A one-dimensional cluster A₄B₂ with contact forces

The real line holds four bosons A of mass 1 and two bosons B of mass 5. H = Σpᵢ²/2mᵢ + Σgᵢⱼδ(xᵢ − xⱼ) over 15 pairs (ħ = 1), where g(AA) = −3, g(AB) = −1 and g(BB) = −1. Is A₄B₂ stable, and where is the bottom E of its spectrum?

Decimal bounds, including those on the margin of stability, are rounded outwards (lower ones down, upper ones up). Percentages come from the printed bounds.

A pair of reduced mass μ has the cusp exp(−κ|x|), with κ = −μg: κ(AA) = 3 × 1/2 = 3/2, κ(AB) = 1 × 5/6 = 5/6 and κ(BB) = 1 × 5/2 = 5/2. So A₂ is bound at −½ × 3/2 × 3 = −9/4, AB is bound at −½ × 5/6 × 1 = −5/12 and B₂ is bound at −½ × 5/2 × 1 = −5/4.

Hall–Post: the internal kinetic energy is the sum of the pairs' relative ones with weights (mᵢ + mⱼ)/14, and each weight divides that pair's energy. That gives E ≥ −6 × (9/4)/(1/7) − 8 × (5/12)/(3/7) − (5/4)/(5/7) = −3745/36 ≥ −104.0278.

Barta: E is at least the least Hψ/ψ of any positive ψ. The product ψ of the 15 cusps cancels every δ, and decays in each gap at the rate a = Σκ of the pairs spanning it. With vᵢ = −∂ᵢ ln ψ/mᵢ, the nine orderings up to reflection have
ordering | a | v | Hψ/ψ = −Σ½mv² | probability
AAAABB | 37/6, 28/3, 19/2, 20/3, 35/6 | −37/6, −19/6, −1/6, 17/6, 1/6, 7/6 | −1135/36 | 0.2237
AAABAB | 37/6, 28/3, 19/2, 31/3, 35/6 | −37/6, −19/6, −1/6, −1/6, 9/2, 7/6 | −1355/36 | 0.1443
AAABBA | 37/6, 28/3, 19/2, 31/3, 37/6 | −37/6, −19/6, −1/6, −1/6, 5/6, 37/6 | −1615/36 | 0.1365
AABAAB | 37/6, 28/3, 71/6, 31/3, 35/6 | −37/6, −19/6, −1/2, 3/2, 9/2, 7/6 | −1415/36 | 0.1158
AABABA | 37/6, 28/3, 71/6, 31/3, 37/6 | −37/6, −19/6, −1/2, 3/2, 5/6, 37/6 | −1675/36 | 0.1096
AABBAA | 37/6, 28/3, 71/6, 28/3, 37/6 | −37/6, −19/6, −1/2, 1/2, 19/6, 37/6 | −1775/36 | 0.0607
ABAAAB | 37/6, 31/3, 71/6, 31/3, 35/6 | −37/6, −5/6, −3/2, 3/2, 9/2, 7/6 | −1315/36 | 0.1046
ABAABA | 37/6, 31/3, 71/6, 31/3, 37/6 | −37/6, −5/6, −3/2, 3/2, 5/6, 37/6 | −175/4 | 0.0495
BAAAAB | 35/6, 31/3, 71/6, 31/3, 35/6 | −7/6, −9/2, −3/2, 3/2, 9/2, 7/6 | −1055/36 | 0.0553
The least value, in AABBAA, proves E ≥ −1775/36 ≥ −49.3056. The probabilities go as 1/Πa, halved for AABBAA, ABAABA and BAAAAB with no separate mirror image, and averaging with their unrounded values gives E ≤ −38.8580.

The v need not be a gradient. Squaring ∂ᵢ + mᵢvᵢ proves E ≥ −max Σ½mv² whenever the separation speeds of two neighbours, before and after their exchange, add up to at least −2g: 6 for AA, 2 for AB and 2 for BB. The optimum rounds to this, with v reversed and negated in mirror images.
ordering | v | Σ½mv²
AAAABB | −6.91, −3.91, −0.91, 2.09, 0.46, 1.46 | 39.9742
AAABAB | −6.56, −3.56, −0.56, −0.09, 3.54, 1.52 | 40.07245
AAABBA | −6.28, −3.28, −0.28, −0.02, 0.98, 5 | 40.0396
AABAAB | −6.22, −3.22, −0.67, 0.86, 3.86, 1.62 | 40.03125
AABABA | −5.92, −2.92, −0.56, 1.18, 1.04, 5.28 | 39.9098
AABBAA | −5.64, −2.64, −0.5, 0.5, 2.64, 5.64 | 40.0292
ABAAAB | −5.9, −1.27, −1.82, 1.18, 4.18, 1.73 | 40.0081
ABAABA | −5.59, −1.14, −1.5, 1.5, 1.14, 5.59 | 39.9961
BAAAAB | −1.87, −4.5, −1.5, 1.5, 4.5, 1.87 | 39.9845
In AAABBA, for instance, AA has 2 × 3 = 6, AB has 0.26 + 1.74 = 2 with AABABA, BB has 2 × 1 = 2 and BA has 4.02 − 2.02 = 2 with AAABAB. Hence E ≥ −40.07245.

For an upper bound, let the rate in a gap depend freely on the two groups that it separates: a = 6 for A–A₃B₂, 7.3 for B–A₄B, 9.4 for A₂–A₂B₂, 11.2 for AB–A₃B, 8.4 for B₂–A₄, 10.2 for A₃–AB₂ and 12.4 for A₂B–A₂B.
ordering | probability | v | Σ½mv² | contacts Σga
AAAABB | 0.1811 | −6, −3.4, −0.8, 1.8, 0.22, 1.46 | 31.17 | −18 − 28.2 − 30.6 − 8.4 − 7.3 = −92.5
AAABAB | 0.1358 | −6, −3.4, −0.8, −0.2, 3.9, 1.46 | 37.13 | −18 − 28.2 − 10.2 − 11.2 − 7.3 = −74.9
AAABBA | 0.1652 | −6, −3.4, −0.8, −0.2, 1.04, 6 | 44.90 | −18 − 28.2 − 10.2 − 11.2 − 6 = −73.6
AABAAB | 0.1117 | −6, −3.4, −0.6, 1.2, 3.9, 1.46 | 38.33 | −18 − 9.4 − 12.4 − 33.6 − 7.3 = −80.7
AABABA | 0.1359 | −6, −3.4, −0.6, 1.2, 1.04, 6 | 46.10 | −18 − 9.4 − 12.4 − 11.2 − 6 = −57
AABBAA | 0.0810 | −6, −3.4, −0.6, 0.6, 3.4, 6 | 49.36 | −18 − 9.4 − 12.4 − 9.4 − 18 = −67.2
ABAAAB | 0.0938 | −6, −1.04, −1.2, 1.2, 3.9, 1.46 | 35.08 | −6 − 11.2 − 37.2 − 33.6 − 7.3 = −95.3
ABAABA | 0.0570 | −6, −1.04, −1.2, 1.2, 1.04, 6 | 42.85 | −6 − 11.2 − 37.2 − 11.2 − 6 = −71.6
BAAAAB | 0.0385 | −1.46, −3.9, −1.2, 1.2, 3.9, 1.46 | 27.31 | −7.3 − 33.6 − 37.2 − 33.6 − 7.3 = −119
The unrounded entries give E ≤ −39.4516, and sums of 3, 8 and 24 such functions, which lack in–out correlation between identical particles, give −39.4944, −39.5661 and −39.6073 (1.4 s).

Against E ≤ −39.6073, relative gaps are 163% for Hall–Post, 24% for Barta and 1.0% for the unrounded v, whose bound is −40.0047 (40 ms). Uncertified, the optimum's multipliers (and the trial state) give probability 0.145 (0.173) to AAAABB, 0.191 (0.171) to AAABBA and 0.161 (0.141) to AABABA, the trial state's three likeliest orderings, while ⟨δ⟩ is 2.92 (2.88) for AA, 2.93 (2.88) for AB and 4.06 (4.10) for BB.

The same bound on the fragments gives thresholds of at least −29.2041 for B + A₄B, −95/4 for B₂ + A₄, at least −19.8191 for A + A₃B₂, at least −13.1667 for AB + A₃B, at least −11.6724 for A₃ + AB₂, at least −10.3720 for A₂ + A₂B₂ and at least −7.8150 for A₂B + A₂B. So A₄B₂ is stable, by at least 10.4032, or about 26% of |E|.